The hyperfine ground state of a donor with 39 nuclei

A spin 1/2, S₁, has H = Σ A S₁·I (model values, MHz) with 1 × ⁷⁵As (I = 3/2, A = 50), 4 × ²⁹Si (I = 1/2, A = 15), 4 × ²⁹Si (I = 1/2, A = 12), 6 × ²⁹Si (I = 1/2, A = 4) and 24 × ²⁹Si (I = 1/2, A = 3). Bound the lowest energy E₀.

Bounds are rounded outwards (lower ones down, upper ones up), term by term in the sums for δ. Errors come from the printed bounds.

E₀ is at least the sum of the minima of H's parts, and for spins a ≤ b a dot product lies between −a(b+1) and ab. Nucleus by nucleus, E₀ ≥ −50×(1/2)×(3/2 + 1) − 4×15×(1/2)×(1/2 + 1) − 4×12×(1/2)×(1/2 + 1) − 6×4×(1/2)×(1/2 + 1) − 24×3×(1/2)×(1/2 + 1) = −215.5.

Call the groups' total spins S₂ to S₆. A star of bonds has no sign problem, so by Perron–Frobenius the ground state has each at its largest size, K = 3/2 for S₂, 4×1/2 = 2 for S₃, 4×1/2 = 2 for S₄, 6×1/2 = 3 for S₅ and 24×1/2 = 12 for S₆. Lieb–Mattis gives its total spin, S = |3/2 + 2 + 2 + 3 + 12 − 1/2| = 20. The collinear state gives E₀ ≤ −(1/2)×(50×3/2 + 15×2 + 12×2 + 4×3 + 3×12) = −88.5, and group by group E₀ ≥ −50×(1/2)×(3/2 + 1) − 15×(1/2)×(2 + 1) − 12×(1/2)×(2 + 1) − 4×(1/2)×(3 + 1) − 3×(1/2)×(12 + 1) = −130.5.

Slice the couplings into nested layers, each with one coupling to a sum of spins S(…):
  35 S₁·S₂ ≥ −35×(1/2)×(3/2 + 1) = −43.75
  3 S₁·S(2,3) ≥ −3×(1/2)×(7/2 + 1) = −6.75
  8 S₁·S(2,3,4) ≥ −8×(1/2)×(11/2 + 1) = −26
  S₁·S(2,3,4,5) ≥ −1×(1/2)×(17/2 + 1) = −4.75
  3 S₁·S(2…6) ≥ −3×(1/2)×(41/2 + 1) = −32.25
So E₀ ≥ −113.5.

For spin 1/2 and A > 0 the ground state has every group up and the central spin down, mixed with single flip-flops. Its energy is −ΣAK/2 − δ, where the secular equation reads δ = Σ A²K/(2ΣAK + 2δ − A). Here 2ΣAK = 354 and A²K = 50²×3/2 = 3750, 15²×2 = 450, 12²×2 = 288, 4²×3 = 48, 3²×12 = 108. The right side falls with δ, so upper and lower bounds alternate, starting from half the largest A:
  δ ≤ 25 gives δ ≥ 3750/354 + 450/389 + 288/392 + 48/400 + 108/401 ≥ 10.59 + 1.15 + 0.73 + 0.12 + 0.26 = 12.85
  δ ≥ 12.85 gives δ ≤ 3750/329.7 + 450/364.7 + 288/367.7 + 48/375.7 + 108/376.7 ≤ 11.38 + 1.24 + 0.79 + 0.13 + 0.29 = 13.83
  δ ≤ 13.83 gives δ ≥ 3750/331.66 + 450/366.66 + 288/369.66 + 48/377.66 + 108/378.66 ≥ 11.306 + 1.227 + 0.779 + 0.127 + 0.285 = 13.724
  δ ≥ 13.724 gives δ ≤ 3750/331.448 + 450/366.448 + 288/369.448 + 48/377.448 + 108/378.448 ≤ 11.314 + 1.229 + 0.78 + 0.128 + 0.286 = 13.737
So E₀ ≥ −(354/4 + 13.737) = −102.237, and E₀ ≤ −102.224.

From above, couple spins of sizes a and b to c (a ⊗ b → c), step by step. In a coupled state Sᵢ acts as gᵢS(X) (projection theorem), with g = 1 at first. Joining X to Y adds the energy G times the product S(X)·S(Y), where G = Σ A gᵢgⱼ over the bonds between them:
  Align S(2,3,4) to 11/2: g = 3/11 for spin 3/2 and 4/11 for spin 2.
  Align S(5,6) to 15: g = 1/5 for spin 3 and 4/5 for spin 12.
  S₁ with S(2,3,4), 1/2 ⊗ 11/2 → 5: product (30 − 0.75 − 35.75)/2 = −3.25, G = 50×(3/11) + 15×(4/11) + 12×(4/11) = 258/11, energy −1677/22; g scales by (0.75 − 3.25)/30 = −1/12 and 13/12.
  S(1,2,3,4) with S(5,6), 5 ⊗ 15 → 20: product (420 − 30 − 240)/2 = 75, G = 4×(−1/12)×(1/5) + 3×(−1/12)×(4/5) = −4/15, energy −20.
So E₀ ≤ −1677/22 − 20 = −2117/22, with S = 20.

Diagonalizing 6 states certifies −102.2334 ≤ E₀ ≤ −102.2333 MHz. Measured from the upper end, and relative to the 13.7333 that it gains below the collinear state, the errors are 825% for nuclei, 206% for groups, 82% for layers, 0.027% for δ's lower bound on E₀ and 44% for the coupled state. At total Sᶻ = 20, ⟨Sᶻ⟩ ≈ −0.425 for S₁, 1.437 for S₂, 1.994 for S₃, 1.996 for S₄, 2.999 for S₅ and 11.999 for S₆.